Building a superpotential for the exponential-cosine screened Coulomb potential in two dimensions, one function at a time

In the continuum in two dimensions, H = −½∇² + V(r) in atomic units, with V(r) = −e^(−0.5r) cos(0.5r)/r. Bound the lowest level E with m = 0 by factorizing H. Errors are relative to the binding energy.

Bounds are rounded outwards (lower ones down, upper ones up). Errors come from the printed numbers, unless stated otherwise; those marked "under" are worst cases, rounded up.

For m = 0 and any φ(r), let A = d/dr − 1/(2r) + φ. On reduced radial functions H = ½A†A + L, where L = V + ½(φ′ + φ/r − φ²), so E ≥ inf L (Barta), as A†A ≥ 0. If the solution of Au = 0 has a finite norm and energy, it gives the upper bound ⟨L⟩. Maximizing inf L is a convex problem. Of 27 candidate terms, each step adds the one that does best and can be rounded and proved in interval arithmetic, with near ties going to the shorter formula. A few of the others, picked by rank, are compared with it, using unrounded and uncertified optima. The tables give each step's bounds, L at a few radii, and the time to round and prove the lower bound. Errors are measured from the middle of the node count's interval.

1. Alone, 1/(2 + r) leaves an error of 30%. Using a constant instead would make it 1.1 times as large, and using e^(−0.5r) instead would make it 1.1 times as large. With φ = 4.5/(2 + r), L = 2.25/(r(2 + r)) − cos(0.5r)e^(−0.5r)/r − 12.375/(2 + r)² ≥ −1.96, tightest at r ≈ 0.23. Here u = √r (2 + r)^(−9/2).
2. Adding r e^(−0.5r) removes 97% of the error. That gain would be 95% as large with r/(4 + r²), 79% with e^(−2r) and under 1% with 1/√r. With φ = 4/(2 + r) + 0.976r e^(−0.5r), L = 2/(r(2 + r)) + 0.976e^(−0.5r) − 0.244r e^(−0.5r) − cos(0.5r)e^(−0.5r)/r − 10/(2 + r)² − 3.904r e^(−0.5r)/(2 + r) − 0.476288r²e^(−r) ≥ −1.525, tightest at r ≈ 0 and 0.51. Here u = √r (2 + r)⁻⁴ exp(3.904e^(−0.5r) + 1.952r e^(−0.5r)).
3. Adding a constant removes 90% of the error. That gain would be 49% as large with r/√(4 + r²), 25% with r e^(−2r) and under 1% with 1/√r. With φ = 1/(2 + r) + 0.229r e^(−0.5r) + 1.501, L = 0.7505/r − 1.1265005 + 0.5/(r(2 + r)) − 1.501/(2 + r) + 0.229e^(−0.5r) − 0.400979r e^(−0.5r) − cos(0.5r)e^(−0.5r)/r − 1/(2 + r)² − 0.229r e^(−0.5r)/(2 + r) − 0.0262205r²e^(−r) ≥ −1.5136, tightest at r ≈ 0.13 and 0.87.
4. Adding e^(−2r) removes 99% of the error. That gain would be 96% as large with r e^(−2r). With φ = 0.64/(2 + r) + 0.10405r e^(−0.5r) + 1.70175 − 0.0217333e^(−2r), φ′ = −0.64/(2 + r)² + 0.052025(2 − r)e^(−0.5r) + 0.0434666e^(−2r) and L ≥ −1.5123161, tightest at r ≈ 0.11 and 0.55.

A validated node count gives −1.51230629 < E < −1.51230628.
step | lower | error | upper | error | L(0.03) | L(0.17) | L(0.42) | L(0.85) | L(2) | time
1 | −1.96 | 30% | −1.446 | 4.4% | 1.11 | −1.91 | −1.79 | −1.30 | −0.59 | 10 ms
2 | −1.525 | 0.84% | −1.51144 | 0.057% | −1.522 | −1.520 | −1.524 | −1.512 | −1.271 | 20 ms
3 | −1.5136 | 0.086% | −1.5123029 | 0.00022% | −1.5047 | −1.5134 | −1.5124 | −1.5135 | −1.4930 | 60 ms
4 | −1.5123161 | 0.00065% | −1.512306282 | under 6×10⁻⁷% | −1.512192 | −1.5123122 | −1.5123135 | −1.5123062 | −1.5122511 | 0.1 s

Refitting without one term multiplies the final unrounded error by 7900 (1/(2 + r)), 860 (r e^(−0.5r)), 920 (a constant) and 130 (e^(−2r)). At step 3 the dual optimum (uncertified), the lowest-energy distribution that these terms can't rule out, puts probabilities 0.5086 and 0.4914 at r ≈ 0.148 and 0.900. Its ⟨r⟩ ≈ 0.518 and ⟨V⟩ ≈ −3.50 compare with the true 0.505 and −3.49.